Binary alloy on the fcc lattice, with V₁, V₂, V₃ and W

The infinite fcc lattice consists of the integer points (x, y, z) with x + y + z even, with metric R² = x² + y² + z². Each site has an occupation n = 0 or 1, and H = Σ V nᵢnⱼ + Σ W nᵢnⱼnₖ, counting each pair once, with couplings labelled by symmetry class. A solute atom has n = 1, and a host atom n = 0. W acts on every image of the equilateral triangle (0,0,0), (1,1,0), (1,0,1) (8 per site).

class | R² | example | pairs per site
1 | 2 | (0,0,0) to (1,1,0) | 6
2 | 4 | (0,0,0) to (2,0,0) | 3
3 | 6 | (0,0,0) to (2,1,1) | 12

Bound the least energy per site E₀ at each concentration θ from 0 to 1, for (V₁, V₂, V₃, W) = (6, 1, −1, 3), (12, 2, 1, 1) and (−3, −1, 1, 1).

With spatial averages θ = ⟨n⟩, P = ⟨nᵢnⱼ⟩ and T = ⟨nᵢnⱼnₖ⟩, the energy per site is E = 6V₁P₁ + 3V₂P₂ + 12V₃P₃ + 8WT. An inequality that holds in every state of a small cluster can be averaged over all the cluster's symmetry images. That makes it a linear constraint on these moments in any configuration, periodic or not. Below, a, b, c, … are the values on a cluster's sites, in order, and brackets give the classes of their pairs. Coexisting domains of two structures attain the chord between their points (θ, E). Kanamori's method proves a chord to be E₀ by writing E minus the chord as a sum of nonnegative terms.

For (6, 1, −1, 3), E = 36P₁ + 3P₂ − 12P₃ + 24T. A search of periodic cells suggests these structures, with moments (θ, P₁, P₂, P₃, T):
I: the pure host; (0, 0, 0, 0, 0); E = 0
II: solute atoms only where 3x + 5y − z ≡ 0 mod 12 (6-site cell, space group C2/m); (1/6, 0, 0, 1/18, 0); E = −2/3
III: solute atoms only where 2x + z ≡ 0 mod 4 (4-site cell, D0₂₂ order); (1/4, 0, 1/6, 1/12, 0); E = −1/2
IV: solute atoms only where x − z ≡ 0 mod 3 (3-site cell, space group Immm); (1/3, 1/18, 1/9, 1/6, 0); E = 1/3
V: solute atoms only where 2x + z ≡ 0, 1 mod 4 (4-site cell, chalcopyrite-like order); (1/2, 1/6, 1/3, 1/3, 0); E = 3
VI: host atoms only where x − z ≡ 0 mod 3 (3-site cell, space group Immm); (2/3, 7/18, 4/9, 1/2, 1/6); E = 40/3
VII: host atoms only where 2x + z ≡ 0 mod 4 (4-site cell, D0₂₂ order); (3/4, 1/2, 2/3, 7/12, 1/4); E = 19
VIII: host atoms only where 3x + 5y − z ≡ 0 mod 12 (6-site cell, space group C2/m); (5/6, 2/3, 2/3, 13/18, 1/2); E = 88/3
IX: the pure solute; (1, 1, 1, 1, 1); E = 51

On the tetrahedron a (0,−1,−1), b (2,0,0), c (1,1,0), d (1,0,1) [bc, bd, cd in class 1; ab, ac, ad in 3], the integer N = b+c+d−a has ⟨N⟩ = 2θ and ⟨N²⟩ = 4θ + 6P₁ − 6P₃, so N(N−1) ≥ 0 gives L₁ = θ + 3P₁ − 3P₃ ≥ 0.
Chord I–II is exact, as E + 4θ = 4L₁ + 24P₁ + 3P₂ + 24T ≥ 0.
On the regular octahedron a (1,0,−1), b (1,−1,0), c (0,0,0), d (2,0,0), e (1,1,0), f (1,0,1) [ab, ac, ad, ae, bc, bd, bf, ce, cf, de, df, ef in 1; af, be, cd in 2], N = a+b+c+d+e+f has ⟨N⟩ = 6θ and ⟨N²⟩ = 6θ + 24P₁ + 6P₂, so (N−1)(N−2) ≥ 0 gives L₂ = 1 − 6θ + 12P₁ + 3P₂ ≥ 0.
Chord II–III is exact, as E − (2θ − 1) = 4L₁ + L₂ + 12P₁ + 24T ≥ 0.
On the regular tetrahedron a (0,0,0), b (1,1,0), c (1,0,1), d (0,1,1) [all pairs in class 1], N = a+b+c+d has ⟨N⟩ = 4θ and ⟨N²⟩ = 4θ + 12P₁, so (N−1)(N−2) ≥ 0 gives L₃ = 1 − 4θ + 6P₁ ≥ 0.
Chord III–IV is exact, as E − (10θ − 3) = 4L₁ + L₂ + 2L₃ + 24T ≥ 0.
On the sites of L₂, N = a+b+c+d+e+f has ⟨N⟩ = 6θ and ⟨N²⟩ = 6θ + 24P₁ + 6P₂, so (N−2)(N−3) ≥ 0 gives L₄ = 1 − 4θ + 4P₁ + P₂ ≥ 0.
Chord IV–V is exact, as E − (16θ − 5) = 4L₁ + 2L₃ + 3L₄ + 24T ≥ 0.
On (0,0,0), (1,1,0), (1,0,1) [all pairs in class 1; abc in T], L₅ = ⟨(1−a)(1−b)(1−c)⟩ = 1 − 3θ + 3P₁ − T ≥ 0.
On the sites of L₁, N = b+c+d−a has ⟨N⟩ = 2θ and ⟨N²⟩ = 4θ + 6P₁ − 6P₃, so (N−1)(N−2) ≥ 0 gives L₆ = 1 − θ + 3P₁ − 3P₃ ≥ 0.
On the regular tetrahedron a (0,0,0), b (1,1,0), c (1,0,1), d (0,1,1), add these lines, whose means follow the arrows:
  a + b + c + d → 4θ
  −2(ab + ac + ad + bc + bd + cd) → −12P₁
  3(abc + abd + acd + bcd) → 12T
Over 2⁴ states the least sum is 0, so L₇ = θ − 3P₁ + 3T ≥ 0.
On the sites of L₂, N = a+b+c+d+e+f has ⟨N⟩ = 6θ and ⟨N²⟩ = 6θ + 24P₁ + 6P₂, so (N−3)(N−4) ≥ 0 gives L₈ = 2 − 6θ + 4P₁ + P₂ ≥ 0.
Chord V–VI is exact, as E − (62θ − 28) = 18L₅ + 4L₆ + 14L₇ + 3L₈ ≥ 0.
On the sites of L₂, N = a+b+c+d+e+f has ⟨N⟩ = 6θ and ⟨N²⟩ = 6θ + 24P₁ + 6P₂, so (N−4)(N−5) ≥ 0 gives L₉ = 10 − 24θ + 12P₁ + 3P₂ ≥ 0.
Chord VI–VII is exact, as E − (68θ − 32) = 18L₅ + 4L₆ + 14L₇ + L₉ ≥ 0.
On the sites of L₅, ⟨a(1−b)(1−c) + b(1−a)(1−c) + c(1−a)(1−b)⟩ = 3θ − 6P₁ + 3T, so L₁₀ = θ − 2P₁ + T ≥ 0.
Chord VII–VIII is exact, as E − (124θ − 74) = 60L₅ + 4L₆ + L₉ + 84L₁₀ ≥ 0.
On (0,0,0), (2,0,0) [in class 2], L₁₁ = ⟨(1−a)(1−b)⟩ = 1 − 2θ + P₂ ≥ 0.
Chord VIII–IX is exact, as E − (130θ − 79) = 72L₅ + 4L₆ + 96L₁₀ + 3L₁₁ ≥ 0.

The formation energies E − 51θ are −55/6 (II), −53/4 (III), −50/3 (IV), −45/2 (V), −62/3 (VI), −77/4 (VII) and −79/6 (VIII). A linear program at fixed θ also bounds E₀, starting from the range that the one-site moment leaves each term alone (Fréchet's inequalities). The table gives its bound at the θ of II, III, IV, V, VI, VII and VIII as larger clusters are admitted, and the worst gap there, relative to the 27/4 by which V beats a random arrangement with the same θ, which has E = 39/4.

θ | 1/6 | 1/4 | 1/3 | 1/2 | 2/3 | 3/4 | 5/6 | gap
each term alone (Fréchet) | −2 | −3 | −4 | −6 | 5 | 33/2 | 28 | 133%
plus L on ≤ 3 sites | −2 | −3 | −4 | 0 | 5 | 33/2 | 28 | 123%
plus L on ≤ 4 sites | −2/3 | −1 | 0 | 2 | 13 | 37/2 | 88/3 | 15%
plus L on ≤ 6 sites | −2/3 | −1/2 | 1/3 | 3 | 40/3 | 19 | 88/3 | 0

For (12, 2, 1, 1), E = 72P₁ + 6P₂ + 12P₃ + 8T. The candidates are:
I: θ = 0, E = 0
X: solute atoms only at (0,0,0), with periods (2,2,0), (2,0,2), (0,2,2) (8-site cell, space group Fm-3m); (1/8, 0, 0, 0, 0); E = 0
XI: solute atoms only at (0,0,0), with periods (2,0,0), (0,2,0), (0,0,2) (4-site cell, L1₂ order); (1/4, 0, 1/4, 0, 0); E = 3/2
XII: solute atoms only at (0,0,0), (0,1,1), (0,1,3), with periods (2,2,0), (2,0,2), (0,2,2) (8-site cell, space group I4/mmm); (3/8, 1/12, 1/4, 1/12, 0); E = 17/2
XIII: solute atoms only where y ≡ 0 mod 2 (2-site cell, L1₀ order); (1/2, 1/6, 1/2, 1/6, 0); E = 17
XIV: host atoms only at (0,0,0), (1,1,0), (1,1,2), with periods (2,2,0), (2,0,2), (0,2,2) (8-site cell, space group I4/mmm); (5/8, 1/3, 1/2, 1/3, 1/8); E = 32
XV: host atoms only at (0,0,0), with periods (2,0,0), (0,2,0), (0,0,2) (4-site cell, L1₂ order); (3/4, 1/2, 3/4, 1/2, 1/4); E = 97/2
XVI: host atoms only at (0,0,0), with periods (2,2,0), (2,0,2), (0,2,2) (8-site cell, space group Fm-3m); (7/8, 3/4, 3/4, 3/4, 5/8); E = 145/2
IX: θ = 1, E = 98

Chord I–X is exact, as E = 72P₁ + 6P₂ + 12P₃ + 8T ≥ 0.
On a (1,0,−1), b (1,−1,0), c (0,0,0), d (2,0,0), e (1,1,0), f (0,−1,1), g (1,0,1), k (0,1,1) [ab, ac, ad, ae, bc, bd, bf, bg, ce, cf, cg, ck, de, dg, eg, ek, fg, gk in 1; ag, be, cd, fk in 2; af, ak, bk, df, dk, ef in 3], N = a+b+c+d+e+f+g+k has ⟨N⟩ = 8θ and ⟨N²⟩ = 8θ + 36P₁ + 8P₂ + 12P₃, so (N−1)(N−2) ≥ 0 gives L₁₂ = 1 − 8θ + 18P₁ + 4P₂ + 6P₃ ≥ 0.
Chord X–XI is exact, as E − (12θ − 3/2) = (3/2)L₁₂ + 45P₁ + 3P₃ + 8T ≥ 0.
On the sites of L₁, N = a+b+c+d has ⟨N⟩ = 4θ and ⟨N²⟩ = 4θ + 6P₁ + 6P₃, so (N−1)(N−2) ≥ 0 gives L₁₃ = 1 − 4θ + 3P₁ + 3P₃ ≥ 0.
On the sites of L₁₂, N = a+b+c+d+e+f+g+k has ⟨N⟩ = 8θ and ⟨N²⟩ = 8θ + 36P₁ + 8P₂ + 12P₃, so (N−2)(N−3) ≥ 0 gives L₁₄ = 3 − 16θ + 18P₁ + 4P₂ + 6P₃ ≥ 0.
Chord XI–XII is exact, as E − (56θ − 25/2) = 7L₃ + L₁₃ + (3/2)L₁₄ + 8T ≥ 0.
On the sites of L₁₂, N = a+b+c+d+e+f+g+k has ⟨N⟩ = 8θ and ⟨N²⟩ = 8θ + 36P₁ + 8P₂ + 12P₃, so (N−3)(N−4) ≥ 0 gives L₁₅ = 3 − 12θ + 9P₁ + 2P₂ + 3P₃ ≥ 0.
Chord XII–XIII is exact, as E − (68θ − 17) = 7L₃ + L₁₃ + 3L₁₅ + 8T ≥ 0.
On the sites of L₁, N = a+b+c+d has ⟨N⟩ = 4θ and ⟨N²⟩ = 4θ + 6P₁ + 6P₃, so (N−2)(N−3) ≥ 0 gives L₁₆ = 3 − 8θ + 3P₁ + 3P₃ ≥ 0.
On the sites of L₁₂, N = a+b+c+d+e+f+g+k has ⟨N⟩ = 8θ and ⟨N²⟩ = 8θ + 36P₁ + 8P₂ + 12P₃, so (N−4)(N−5) ≥ 0 gives L₁₇ = 5 − 16θ + 9P₁ + 2P₂ + 3P₃ ≥ 0.
Chord XIII–XIV is exact, as E − (120θ − 43) = 25L₅ + 11L₇ + L₁₆ + 3L₁₇ ≥ 0.
On the sites of L₁₂, N = a+b+c+d+e+f+g+k has ⟨N⟩ = 8θ and ⟨N²⟩ = 8θ + 36P₁ + 8P₂ + 12P₃, so (N−5)(N−6) ≥ 0 gives L₁₈ = 15 − 40θ + 18P₁ + 4P₂ + 6P₃ ≥ 0.
Chord XIV–XV is exact, as E − (132θ − 101/2) = 25L₅ + 11L₇ + L₁₆ + (3/2)L₁₈ ≥ 0.
On (0,0,0), (2,1,1) [in class 3], L₁₉ = ⟨(1−a)(1−b)⟩ = 1 − 2θ + P₃ ≥ 0.
On the sites of L₁₂, N = a+b+c+d+e+f+g+k has ⟨N⟩ = 8θ and ⟨N²⟩ = 8θ + 36P₁ + 8P₂ + 12P₃, so (N−6)(N−7) ≥ 0 gives L₂₀ = 21 − 48θ + 18P₁ + 4P₂ + 6P₃ ≥ 0.
Chord XV–XVI is exact, as E − (192θ − 191/2) = 61L₅ + 69L₁₀ + 3L₁₉ + (3/2)L₂₀ ≥ 0.
Chord XVI–IX is exact, as E − (204θ − 106) = 88L₅ + 96L₁₀ + 6L₁₁ + 12L₁₉ ≥ 0.
The formation energies E − 98θ are −49/4 (X), −23 (XI), −113/4 (XII), −32 (XIII), −117/4 (XIV), −25 (XV) and −53/4 (XVI).

For (−3, −1, 1, 1), E = −18P₁ − 3P₂ + 12P₃ + 8T. The candidates are:
I: θ = 0, E = 0
XVII: solute atoms only where z ≡ 0 mod 3 (3-site cell, space group I4/mmm); (1/3, 1/9, 2/9, 0, 0); E = −8/3
XVIII: solute atoms only where z ≡ 0, 1 mod 4 (4-site cell, space group P4/nmm); (1/2, 1/3, 1/3, 1/6, 1/4); E = −3
XV: θ = 3/4, E = −13/4
IX: θ = 1, E = −1

On (0,0,0), (2,0,0), (0,1,1) [ac in 1; ab in 2; bc in 3], (b+c−a)(b+c−a−1) ≥ 0 gives L₂₁ = θ − P₁ − P₂ + P₃ ≥ 0.
On the centred triangle a (0,1,−1), b (−1,−1,0), c (0,0,0), d (1,0,1) [ac, bc, cd in 1; ab, ad, bd in 3], N = a+b−c+d has ⟨N⟩ = 2θ and ⟨N²⟩ = 4θ − 6P₁ + 6P₃, so N(N−1) ≥ 0 gives L₂₂ = θ − 3P₁ + 3P₃ ≥ 0.
Chord I–XVII is exact, as E + 8θ = (8/3)L₇ + 3L₂₁ + (7/3)L₂₂ + 2P₃ ≥ 0.
On (1,2,−1), (0,0,0), (2,1,1) [all pairs in class 3], (a+b+c−1)(a+b+c−2) ≥ 0 gives L₂₃ = 1 − 3θ + 3P₃ ≥ 0.
On a (1,0,−1), b (1,−1,0), c (0,0,0), d (2,0,0), e (1,1,0), f (0,−1,1), g (1,0,1), k (0,1,1), add:
  6(c + g) + b + e − (f + k) − 2(a + d) → 8θ
  2ad − (ab + ae + bd + de) − 2(bc + bf + bg + ce + eg + ek) − 3(cf + ck + fg + gk) − 4(ac + dg) → −34P₁
  −2(ag + cd) → −4P₂
  3(af + ak + df + dk) + 2(bk + ef) → 16P₃
  2(abc + ace + bdg + deg) + abd + ade + bcf + bfg + cek + cfg + cgk + egk → 16T
Over 2⁸ states the least sum is −2, so L₂₄ = 1 + 4θ − 17P₁ − 2P₂ + 8P₃ + 8T ≥ 0.
Chord XVII–XVIII is exact, as E − (−2θ − 2) = L₂₁ + L₂₃ + L₂₄ ≥ 0.
On the tetrahedron a (0,−1,−1), b (2,0,0), c (1,1,0), d (1,0,1) [ab, ac, ad in class 3; bcd in T], L₂₅ = ⟨abcd + b(1−a)(1−c)(1−d) + (1−a)(1−b)(1−d) + (1−a)(1−b)(1−c)⟩ = 2 − 5θ + 3P₃ + T ≥ 0.
On a (0,1,−1), b (1,−1,0), c (0,0,0), d (2,0,0), e (1,1,0), f (1,0,1), g (0,1,1), add:
  4(c + e) − g − 2(a + b + d) → θ
  2bd + ce − (cf + ef + fg) − 2(ac + ae + bc + cg + de + eg) → −12P₁
  ag − 2(be + cd) → −3P₂
  2(ab + ad + bg + dg) + af → 9P₃
  ace + bdf + cfg + efg → 4T
Over 2⁷ states the least sum is −2, so L₂₆ = 2 + θ − 12P₁ − 3P₂ + 9P₃ + 4T ≥ 0.
Chord XVIII–XV is not proved: E − (−θ − 31/12) = (1/4)L₂₁ + (1/3)L₂₃ + (3/4)L₂₄ + (1/3)L₂₅ + (5/12)L₂₆ ≥ 0 falls 1/12 short, at moments (7/12, 1/3, 1/2, 1/4, 1/6) for which no structure was found.
Chord XV–IX is exact, as E − (9θ − 10) = L₅ + 9L₁₀ + 9L₁₉ + 3L₂₁ ≥ 0.
The formation energies E + θ are −7/3 (XVII), −5/2 (XVIII) and −5/2 (XV). At θ = 1/3 the linear program's bound, with Fréchet's inequalities always kept, drops from −8/3 to −25/9 without L₂₁. No other single L matters there.

The searches whose results were kept took 0.6 s, with candidate clusters and inequalities already listed.